A moment bootstrap for the extended Hubbard model on the strained honeycomb lattice at n = 1

Spin-½ electrons move on an infinite two-dimensional lattice with sites A and B in each cell. Each cell's bonds, with the far end's cell offset in brackets, are of two types:
  α (zigzag chains): B–A(1,0), B–A(0,1), with t = 1
  β (between chains): A–B, with t = 1.5
Each site has three bonds.

  H = Σ_bonds [−t T_ij + V q_i q_j] + Σ_sites (U/2) q_i²,

with T_ij = Σ_σ (c†_iσ c_jσ + h.c.) and q_i = n_i − 1. Here V = −0.5 and U = 5. There is n = 1 electron per site, and e is the ground-state energy per site. Which families of operators raise the lower bound on e most?

Bounds on e are rounded outwards (lower ones down, upper ones up). Gaps and percentages come from the rounded bounds.

For any operators O_a, the matrix ⟨O_a† O_b⟩ is positive semidefinite. The expectation values (moments) of a ground state averaged over the symmetries of H, particle–hole included, obey this. So the least energy of all symmetric moments that do, and that have the given density, is a lower bound, which a sum of squares certifies. Sites are named by position, so B10 is site B of cell (1,0). The equation of motion
  [c↑(A11), H] = −[c↑(B01) + c↑(B10)] + 5(n↓(A11) − ½) c↑(A11) − 1.5 c↑(B11) − 0.5 [q(B01) + q(B10) + q(B11)] c↑(A11)
suggests which O to try.

Positive density matrices on single bonds, kept throughout, give e ≥ −2.2339. At that optimum the amplitudes g = ⟨c†_i↑ c_j↑⟩ around a site have Σg² = 3 × 0.4535² ≈ 0.617, above Pauli's limit ⟨n↑⟩(1 − ⟨n↑⟩) = 0.500 × 0.500 ≈ 0.250. Operators are taken from windows: those of radius 0 to 3, counted in bonds, around the sites A00 B00 A01 B01 hold 4, 10, 20 and 32 sites. Taking as O every c_i and c†_i in the largest window gives −1.6067. That optimum has Σg² = 3 × 0.2647² ≈ 0.210. The site is empty, spin up, spin down or doubly occupied with probabilities 0.038, 0.462, 0.462 and 0.038, for which Cauchy–Schwarz allows 0.462(√0.038 + √0.038)² ≈ 0.070, so no state has these moments. Adding b_iσ = (2n_i,−σ − 1)c_iσ gives −1.1332. With windows of radius 0, 1, 2 and 3 this bound is −1.5299, −1.1695, −1.1384 and −1.1332.

Upper bounds come from trial states. Uncorrelated sites, filled at random so as to minimize just the on-site terms, have energy 0. A Hartree–Fock state (local spins up to 0.37, hardly any net spin) gives e ≤ −0.7190. Separate strips holding 11/12 of the bonds, in matrix-product states of bond dimension 120, give e ≤ −0.8275. A gap is the distance from a lower bound to −0.8275, relative to the energy 0.8275 gained over the uncorrelated sites.

Each round now tries every remaining family and keeps the best. One-site operators fill the window of radius 2, and the others that of radius 1, which has 9 bonds. Here a pair i, j is a bond; a triple i, j, k is any three connected sites; l is two bonds from i; S is the spin. Adjoints and all spin components are included. The 4-site ρ is the density matrix of the sites A00 B00 A01 B01. A ground state also has ⟨[H, O]⟩ = 0, which is tried for number-conserving O of low degree whose equation needs no new moments. Trials above a size limit were skipped. Each entry is the rise of the rounded lower bound, in percent of the distance 0.3057 from −1.1332 to the upper bound, and 0 stands for anything under 0.05.
family | new moments at first | round 1 | round 2 | round 3 | round 4
{n_i, n_i², S_i, c†_i c_j} | 165 | 18.4 | 1.2 | 1.1 | not tried
{c_i c_i, c_i c_j} | 55 | 0 | 0 | 0 | 0.1
q_i c_j | 114 | 38.6 | 14.5 | kept | kept
S_i c_j | 138 | 39.9 | kept | kept | kept
c†_i c_j c_j | 113 | 24.2 | 3.1 | 4.4 | not tried
S_i S_j | 40 | 10.0 | 0 | 0 | 0
q_i q_j | 16 | 0 | 0 | 0 | 0
S_i b_j | 138 | 30.4 | 8.7 | 4.7 | not tried
c†_i c_j c_k | 833 | 27.2 | 5.3 | 8.7 | kept
c_i c_j c_k | 90 | 0 | 0 | 0 | 0.1
q_i c_l | 215 | 0.6 | 0.4 | 3.9 | not tried
S_i c_l | 283 | 4.3 | 3.8 | 4.1 | not tried
4-site ρ | 264 | 34.7 | 12.4 | 2.2 | not tried
⟨[H, O]⟩ = 0 | 0 | no equations | no equations | 0 | 0.1
Once q_i c_j is in, the gain from q_i c_l grows from 0.4% to 3.9%.

In the ladder each row adds to those above it. The last columns are some uncertified means at one optimum. Sums and limits use their unrounded values.
added | moments | largest matrix | seconds for this solve alone | lower bound | gap | q_i² | T_ij on α | q_i q_j on α | T_ij on β | S_i·S_j on α | Σg² | its Cauchy–Schwarz limit
bonds only | 13 | 4 | <0.1 | −2.2339 | 170% | 0.289 | 1.814 | −0.289 | 1.814 | −0.533 | 0.617 | 0.206
c_i | 42 | 32 | <0.1 | −1.6067 | 94% | 0.076 | 1.059 | −0.076 | 1.059 | −0.693 | 0.210 | 0.070
b_i | 102 | 64 | <0.1 | −1.1332 | 37% | 0.233 | 0.741 | 0.143 | 1.205 | −0.575 | 0.159 | 0.179
S_i c_j | 240 | 82 | 0.1 | −1.0113 | 22% | 0.239 | 0.650 | 0.074 | 1.264 | −0.170 | 0.153 | 0.182
q_i c_j | 388 | 100 | 0.2 | −0.9670 | 17% | 0.226 | 0.676 | −0.015 | 1.184 | −0.173 | 0.145 | 0.175
c†_i c_j c_k | 1555 | 172 | 4 | −0.9404 | 14% | 0.228 | 0.673 | −0.030 | 1.173 | −0.165 | 0.143 | 0.176
⟨[H, O]⟩ = 0 | 1555 | 172 | 4 | −0.9400 | 14% | 0.232 | 0.677 | −0.031 | 1.184 | −0.163 | 0.145 | 0.178
A spin with three neighbours has Σ_j S_i·S_j ≥ −1.25. In the row 'b_i', a site holds a spin with probability 0.766, which allows −0.958, yet the sum is −1.726. The later rows respect this to 0.01.

From the bound −0.9400 after round 4, leaving out c_i costs 0.0762; q_i c_j costs 0.0552; b_i costs 0.0326; S_i c_j costs 0.0306; c†_i c_j c_k costs 0.0269; ⟨[H, O]⟩ = 0 costs 0.0004.

The gap 0.1125 of the best bound splits among the terms of H by the difference of their uncertified means:
term | coefficient per site | mean in the bound | in the best trial state | part of the gap
q_i² | 2.5 | 0.2324 | 0.2087 | −0.059
T_ij on α bonds | −1 | 0.6768 | 0.3563 | 0.321
q_i q_j on α bonds | −0.5 | −0.0313 | −0.0162 | −0.008
T_ij on β bonds | −0.75 | 1.1835 | 1.3827 | −0.149
q_i q_j on β bonds | −0.25 | −0.1108 | −0.1435 | 0.008

Result: −0.9400 ≤ e ≤ −0.8275, a gap of 14%. The best mean-field energy found, −0.7190, is too high by 0.1085 to 0.2210.